Borromean windows of AABC and its parts, in Morse wells

Particles move in the three-dimensional continuum at zero total momentum, with H = Σkᵢpᵢ² + gΣxᵢⱼ v(rᵢⱼ), p = −i∇ and v(r) = 2 exp(−2r) − exp(−r). Here k = ħ²/2m is 1/5 for A, 1 for B and 1 for C, and x is 0.33 for AA, 1 for AB, 0.85 for AC and 1.7 for BC. Like particles are bosons. For AAB, AAC, ABC and AABC, numbered as written, bound the critical g above which H has negative spectrum. Which can be bound while none of their parts is?

Bounds are rounded outwards (lower ones down, upper ones up), which can only narrow a proved window. The table's ratios come from the printed bounds, and are also rounded outwards.

Counting nodes at zero energy shows that p² + gv first binds at g₀ ∈ [2.3818, 2.3819]. So a pair binds at g₀(kᵢ + kⱼ)/x, which is in [2.887, 2.888] for AA, [2.858, 2.859] for AB, [3.362, 3.363] for AC and [2.802, 2.803] for BC.
If the kinetic energy T is at least Σaᵢⱼpᵢⱼ², with each pᵢⱼ conjugate to rᵢⱼ, then H ≥ 0 for g ≤ g₀ min(a/x). The naive shares (kᵢ + kⱼ)/(number of bodies − 1) drop each pair's overall motion, and Hall and Post's (kᵢ + kⱼ)(mᵢ + mⱼ)/Σm do not. Better still, take a simplex with squared edges Dᵢⱼ, put (Dⱼₗ − Dᵢₗ)/2Dᵢⱼ of each spectator's pₗ into pᵢⱼ, match T whenever pᵢ = −pⱼ and the rest vanish, and tune D until a is nearly proportional to x. Shares and their equations are exact rationals, used unrounded, and decimals of a/x are rounded down. In the other direction, a trial state has negative energy above g = ⟨T⟩/⟨−Σxv⟩.

AAB. For AA and AB, the naive a/x = (20/33, 3/5) gives 1.429, and Hall and Post's (1.101, 0.6545) gives 1.558. Edges D₁₂ = 8 and D₁₃ = 13 give p₁₂ = (p₁ − p₂)/2 and p₁₃ = (p₁ − p₃)/2 + (5/26)p₂. Matching needs
a₁₂ + (32/169) a₁₃ = 2/5
(1/4) a₁₂ + (250/169) a₁₃ = 6/5
so T = (14/55) p₁₂² + (169/220) (p₁₃² + p₂₃²). Now a/x ≥ (0.7713, 0.7681), and nothing binds up to 1.829.

AAC. For AA and AC, the naive a/x = (20/33, 12/17) gives 1.443, and Hall and Post's (1.101, 0.7700) gives 1.833. Edges D₁₂ = 11 and D₁₃ = 20 give p₁₂ = (p₁ − p₂)/2 and p₁₃ = (p₁ − p₃)/2 + (9/40)p₂. Matching needs
a₁₂ + 0.1513 a₁₃ ≈ 0.4
(1/4) a₁₂ + 1.5256 a₁₃ ≈ 1.2
so T ≈ 0.2882 p₁₂² + 0.7393 (p₁₃² + p₂₃²). Now a/x ≥ (0.8732, 0.8698), and nothing binds up to 2.071.

ABC. For AB, AC and BC, the naive a/x = (3/5, 12/17, 10/17) gives 1.401, and Hall and Post's (36/35, 1.210, 0.3361) gives only 0.800. Edges D₁₂ = 36, D₁₃ = 39 and D₂₃ = 48 give p₁₂ = (p₁ − p₂)/2 + (1/8)p₃, p₁₃ = (p₁ − p₃)/2 + (2/13)p₂ and p₂₃ = (p₂ − p₃)/2 + (1/32)p₁. Matching needs
a₁₂ + 0.1198 a₁₃ + 0.2197 a₂₃ ≈ 1.2
(9/64) a₁₂ + a₁₃ + 0.2822 a₂₃ ≈ 1.2
(25/64) a₁₂ + 0.4275 a₁₃ + a₂₃ ≈ 2
so T ≈ 0.8123 p₁₂² + 0.6947 p₁₃² + 1.386 p₂₃². Now a/x ≥ (0.8122, 0.8172, 0.8151), and nothing binds up to 1.934.

AABC. For AA, AB, AC and BC, the naive a/x = (0.4040, 2/5, 8/17, 0.3921) gives 0.933, and Hall and Post's (1.010, 3/5, 12/17, 0.1960) gives only 0.466. Edges D₁₂ = 48, D₁₃ = 76, D₁₄ = 85 and D₃₄ = 107 give p₁₂ = (p₁ − p₂)/2, p₁₃ = (p₁ − p₃)/2 + (7/38)p₂ + (11/76)p₄, p₁₄ = (p₁ − p₄)/2 + (37/170)p₂ + (31/170)p₃ and p₃₄ = (p₃ − p₄)/2 + (9/214)(p₁ + p₂). Matching needs
a₁₂ + 0.1994 a₁₃ + 0.1594 a₁₄ ≈ 0.4
(1/4) a₁₂ + 1.4681 a₁₃ + 0.1021 a₁₄ + 0.2097 a₃₄ ≈ 1.2
(1/4) a₁₂ + 0.1278 a₁₃ + 1.5150 a₁₄ + 0.2938 a₃₄ ≈ 1.2
0.8314 a₁₃ + 0.9312 a₁₄ + a₃₄ ≈ 2
so T ≈ 0.1987 p₁₂² + 0.6016 (p₁₃² + p₂₃²) + 0.5097 (p₁₄² + p₂₄²) + 1.025 p₃₄². Now a/x ≥ (0.6022, 0.6016, 0.5996, 0.6030), and nothing binds up to 1.428.

Sums of correlated Gaussians (their number and time in brackets) give upper bounds. The last column is the critical g relative to the g at which one of the cluster's pairs first binds, so it is at most 1.
cluster | critical g ≥ | ≤, small basis | ≤, large basis | ratio
AAB | 1.829 | 2.205 (8, 0.1 s) | 2.190 (32, 1.7 s) | [0.639, 0.767]
AAC | 2.071 | 2.497 (8, 0.1 s) | 2.476 (32, 1.3 s) | [0.717, 0.858]
ABC | 1.934 | 2.349 (8, 0.1 s) | 2.318 (32, 0.8 s) | [0.689, 0.828]
AABC | 1.428 | 1.832 (10, 0.4 s) | 1.815 (48, 9.6 s) | [0.509, 0.648]
AAB is bound with no bound part for 2.190 < g ≤ 2.858. AAC is bound with no bound part for 2.476 < g ≤ 2.887. ABC is bound with no bound part for 2.318 < g ≤ 2.802. AABC is bound with no bound part for 1.815 < g ≤ 1.829.